How low can the lattice energy of rigid-ion CsYF₄ be, over all crystal structures?

Ions are modelled as classical hard spheres with central point charges: Cs⁺ of radius 1.7 Å, Y³⁺ of radius 0.9 Å and F⁻ of radius 1.35 Å. Two ions that don't overlap have the energy Z_i Z_j/r, with r in Å, so the unit is e²/(4πε₀ Å), about 14.4 eV. The radii only define a model, which needn't reproduce a real compound. Bound E₀, the infimum of the Ewald energy per formula unit over all periodic arrangements with the composition CsYF₄, at any density and with any cell.

Bounds are rounded outwards (lower ones down, upper ones up), and the separate crystals' energies up. Gaps come from the printed bounds, as does the final percentage saved, which is rounded up.

Onsager spreads each charge over its ion's surface. By Newton's theorem no pair energy changes, and the total with the self-energies Z²/(2R) is a nonnegative field energy. So E₀ ≥ −(1/1.7 + 9/0.9 + 4/1.35)/2 ≈ −(0.5882 + 10 + 2.963)/2 ≥ −6.78. Shells of like sign may overlap, since that only lowers their repulsion. So the cations' shells can grow by δ if the anions' shrink by δ. The best δ solves 1/(1.7 + δ)² + 9/(0.9 + δ)² = 4/(1.35 − δ)², and δ = 0.46 gives E₀ ≥ −(1/2.16 + 9/1.36 + 4/0.89)/2 ≈ −(0.463 + 6.6176 + 4.4944)/2 ≥ −5.79.

The contact distances are Cs–Cs 3.4, Cs–Y 2.6, Cs–F 3.05, Y–Y 1.8, Y–F 2.25, F–F 2.7, and the radius ratios are 1.26 and 0.67. Each structure type (or its antitype) below has its free parameters tuned within a range and is shrunk until ions touch. Only the nearest shells are listed.
type | F around Cs | F around Y | touching, to 0.5% | volume (Å³) | E, at most
TlAlF₄ (c/a = 1.72) | 8 at 3.57, 8 at 4.48 | 6 at 2.25, 16 at 5.03 | Y–F | 157 | −4.489
zircon (c/a = 0.98) | 4 at 3.06, 4 at 3.80 | 4 at 2.25, 4 at 4.61 | Cs–F, Y–F | 206 | −4.132
The first is P4/mmm with a = 4.500 and c/a = 1.72, Cs at (1/2, 1/2, 1/2), Y at (0, 0, 0), F at (0, 1/2, 0) and (0, 0, 0.291). Separate crystals, CsF (CsCl type, −0.5779) + YF₃ (ReO₃ type, −3.9795), give −4.557, which is lower.
The TlAlF₄ type lies 1.301 above the better smearing bound. No shells overlap in it, so all of that is field energy.

More generally, replace each pair energy by a smooth h_ij(r) that is no larger beyond contact. If the matrix of Fourier transforms ĥ_ij(k) is positive semidefinite, the sum of h over all pairs and self-pairs is a sum of squares over k, so E₀ ≥ −[h_CsCs(0) + h_YY(0) + 4h_FF(0)]/2. A semidefinite program takes h_ij as a Gaussian-smoothed pair energy plus a polynomial in r² times a Gaussian, and interval arithmetic verifies it. Its dual is the relaxed optimum, a set of neighbour shells (uncertified, and counted only above 0.02 neighbours) that no crystal need have. Gaps are relative to the best lattice energy found.
method | F touching Cs | F touching Y | h_CsCs(0), h_YY(0), h_FF(0) | lower bound | gap | seconds (per Gaussian width)
ionic radii | – | – | 0.588, 10.000, 0.741 | −6.78 | 49% | –
shifted radii | – | – | 0.463, 6.618, 1.124 | −5.79 | 27% | –
degree 3 | 3.89 | 13.8 | 0.417, 5.191, 1.229 | −5.262 | 15% | 0.3
degree 7 | 3.53 | 11.6 | 0.394, 5.138, 1.149 | −5.064 | 11% | 0.6
degree 15 | 3.34 | 11.4 | 0.39158, 5.16170, 1.13468 | −5.046 | 11% | 1.1
degree 23 | 3.33 | 11.3 | 0.3914, 5.1600, 1.1345 | −5.045 | 11% | 2.3
So −5.045 ≤ E₀ ≤ −4.557.

nearest shells | relaxed optimum | TlAlF₄ type
Cs around Cs | 7.77 at 7.83 | 4 at 4.50, 4 at 6.36
Y around Cs | 3.21 at 4.53, 2.77 at 6.95 | 8 at 5.01, 16 at 8.10
F around Cs | 3.33 at 3.05, 4.44 at 4.77 | 8 at 3.57, 8 at 4.48
Y around Y | 12.6 at 3.74, 17.8 at 6.04 | 4 at 4.50, 4 at 6.36
F around Y | 11.3 at 2.25, 17.9 at 3.88 | 6 at 2.25, 16 at 5.03
F around F | 10.9 at 2.70, 15.7 at 4.17 | 6 at 3.18, 0.5 at 3.24
Without the hard cores between like charges, the bound falls to −5.194, and the optimum has F–F pairs at 2.37.

So forming CsYF₄ from the separate crystals above can save at most 11% of their lattice energy.